Band minimum with Rashba spin–orbit coupling and a Zeeman term, in a hexagonal lattice with plane group p3m1

A spin-½ particle in the infinite plane has H = p² + 1.5 p₁σy − 1.5 p₂σx + 0.4 σz + V, where p₁ and p₂ are the components of −i∇ along ∇x and across it (on the side of ∇y), and

V = −0.5 C₁ − 0.4 C₂ + 0.3 C₃
C₁ = sin x − sin y − sin(x − y)
C₂ = cos(2x − y) + cos(x − 2y) + cos(x + y)
C₃ = sin 2x − sin 2y − sin(2x − 2y)

The coordinates are the phases bᵢ·r of the cell's reciprocal basis, so ∇² = ∂x² + ∂x∂y + ∂y², with energies in units of ħ²b₁²/2m. Reciprocal vectors G = (h, j) have integer entries, and |G|² = h² + hj + j². Bound its least energy E₁ over all Bloch vectors.

Bounds are rounded outwards (lower ones down, upper ones up), and squared distances are rounded up. Percentages come from the printed numbers.

Term by term V ≥ −(0.5×3 + 0.4×3 + 0.3×3) = −3.6, and subdividing the cell proves V ≥ v = −3.28. First bound E₀, the least energy of p² + V, whose eigenfunction is positive and so fully symmetric.

function | t = p² | mean square
f₁ = 1 | 0 | 1
f₂ = cos x + cos y + cos(x − y) | 1 | 3/2
f₃ = sin x − sin y − sin(x − y) | 1 | 3/2
f₄ = cos(2x − y) + cos(x − 2y) + cos(x + y) | 3 | 3/2
f₅ = cos 2x + cos 2y + cos(2x − 2y) | 4 | 3/2
f₆ = sin 2x − sin 2y − sin(2x − 2y) | 4 | 3/2
f₇ = cos(3x − 2y) + cos(3x − y) + cos(2x − 3y) + cos(2x + y) + cos(x − 3y) + cos(x + 2y) | 7 | 3
f₈ = sin(3x − 2y) − sin(3x − y) + sin(2x − 3y) − sin(2x + y) − sin(x − 3y) + sin(x + 2y) | 7 | 3
f₉ = cos 3x + cos 3y + cos(3x − 3y) | 9 | 3/2

C₁f₁ = f₃
C₂f₁ = f₄
C₃f₁ = f₆
Vf₁ = −0.5 f₃ − 0.4 f₄ + 0.3 f₆
C₁f₃ = (3/2) f₁ − f₂ + f₄ − (1/2) f₅
C₂f₃ = f₃ − f₆ − (1/2) f₈
C₃f₃ = (1/2) f₂ − f₄ + (1/2) f₇ − (1/2) f₉
Vf₃ = −0.75 f₁ + 0.65 f₂ − 0.4 f₃ − 0.8 f₄ + 0.25 f₅ + 0.4 f₆ + 0.15 f₇ + 0.2 f₈ − 0.15 f₉

Orthogonal to f₁ and f₃, p² + V ≥ t + v ≥ 1 − 3.28 = −2.28. So E = −2.459 is a lower bound if the Schur complement of p² + V − E on f₁ and f₃ is nonnegative. Each other function lowers that by at most the product of its couplings over t + v − E, which leaves [[a, b], [b, c]], with
a = 2.459 − 0.24/2.179 − 0.135/3.179 ≥ 2.3063
c = 4.5885 − 0.63375/0.179 − 0.96/2.179 − 0.33375/3.179 − 0.1875/6.179 − 0.03375/8.179 ≥ 0.4679
|b| = |−0.75 − 0.48/2.179 − 0.18/3.179| ≤ 1.027
As a > 0 and ac ≥ b², E₀ ≥ −2.459. From above, f₁ + u f₃ has energy (−1.5 u + 0.9 u²)/(1 + 1.5 u²), and u = 0.51 gives E₀ ≤ −0.381. More functions give −0.901 ≤ E₀ ≤ −0.900.

Without V the least energy is min [p² − √(2.25 p² + 0.16)] = −2281/3600, so E₁ ≥ −3.92. Multiplying the minimizing spinor plane wave by that eigenfunction gives E₁ ≤ E₀ − 2281/3600 ≤ −1.53. Completing squares, H = (p₁ + 0.75σy)² + (p₂ − 0.75σx)² − 1.125 + 0.4σz + V. A gauge field, even a matrix one, can't bring the kinetic energy below that of the spinor's modulus, so this diamagnetic inequality gives E₁ ≥ E₀ − 1.125 − 0.4 ≥ −2.43. Or give a share s of p² to the spin terms and the rest to V, and add the two parts' least energies. These rows include the best of s = 0.1, 0.2, …, 0.9:

s | spin part ≥ | lattice part ≥ | E₁ ≥
0.4 | −1.44 | −1.35 | −2.79
0.6 | −0.99 | −1.66 | −2.65
0.8 | −0.77 | −2.10 | −2.87

V's symmetries, with the spin turned to match and time reversed for each reflection, leave 1/6 of the zone, a triangle with corners Γ = (0, 0), K′ = (2/3, −1/3) and K = (1/3, 1/3). Keep 218 spinor waves, and use H ≥ p² − 1.5 |p| − 3.68 on the rest, with |p| ≥ |G| − max |k|, in a Schur complement at energy 0.4, to get a lower matrix. Cut the domain into cells, and let μ be the lower matrix's least eigenvalue at k, which is at most the lowest band there. For any point c, μ − |k − c|² is concave in k, so its least value at the corners bounds the whole cell. With rounded entries, eight triangles give E₁ ≥ −2.07:

corners | μ there | c | squared distance to c | least difference
Γ, (1/6, −1/12), (1/6, 1/6) | −2.04, −2.04, −2.04 | (0.08, 0.08) | 0.02, 0.03, 0.03 | −2.07
(1/6, −1/12), (1/3, −1/6), (1/6, 1/6) | −2.04, −2.04, −2.04 | (0.25, 0) | 0.03, 0.03, 0.03 | −2.07
(1/6, 1/6), (1/3, −1/6), (1/3, 1/12) | −2.04, −2.04, −2.04 | (0.25, 0) | 0.03, 0.03, 0.03 | −2.07
(1/6, 1/6), (1/3, 1/12), K | −2.04, −2.04, −2.04 | (0.25, 0.25) | 0.03, 0.03, 0.03 | −2.07
(1/3, −1/6), (1/2, −1/4), (1/2, 0) | −2.04, −2.04, −2.04 | (0.42, −0.08) | 0.03, 0.03, 0.02 | −2.07
(1/3, −1/6), (1/2, 0), (1/3, 1/12) | −2.04, −2.04, −2.04 | (0.42, −0.08) | 0.03, 0.02, 0.03 | −2.07
(1/3, 1/12), (1/2, 0), K | −2.04, −2.04, −2.04 | (0.42, 0.17) | 0.03, 0.03, 0.03 | −2.07
(1/2, −1/4), K′, (1/2, 0) | −2.04, −2.04, −2.04 | (0.58, −0.17) | 0.02, 0.03, 0.03 | −2.07

Ritz's value at Γ gives E₁ ≤ −2.03157. The slack is the distance to the best upper bound, as a share of E₀ − E₁ ≈ 1.13. Now bisect the worst cell repeatedly, each half keeping its parent's bound if that is better. Here the corner values and distances aren't rounded.

method | E₁ ≥ | slack | time
diamagnetic | −2.43 | 35% | –
sharing, s = 0.6 | −2.65 | 55% | –
one triangle | −2.15 | 10% | 48 ms
eight triangles | −2.053 | 1.9% | 0.7 s
30 triangles | −2.0383 | 0.60% | 2.6 s
120 triangles | −2.0331 | 0.14% | 9.2 s
500 triangles | −2.03184 | 0.024% | 37 s

So −2.03184 ≤ E₁ ≤ −2.03157. The spin terms gain between 1.78 and 1.79 times what they do without V. At other couplings:

spin–orbit terms times | E₀ − E₁ | without V | a near-best k
0.5 | [0.58, 0.59] | 0.40 | (0.33, 0.33)
1 | [1.13, 1.14] | 0.63 | (0, 0)
1.5 | [1.98, 1.99] | 1.30 | (0, 0)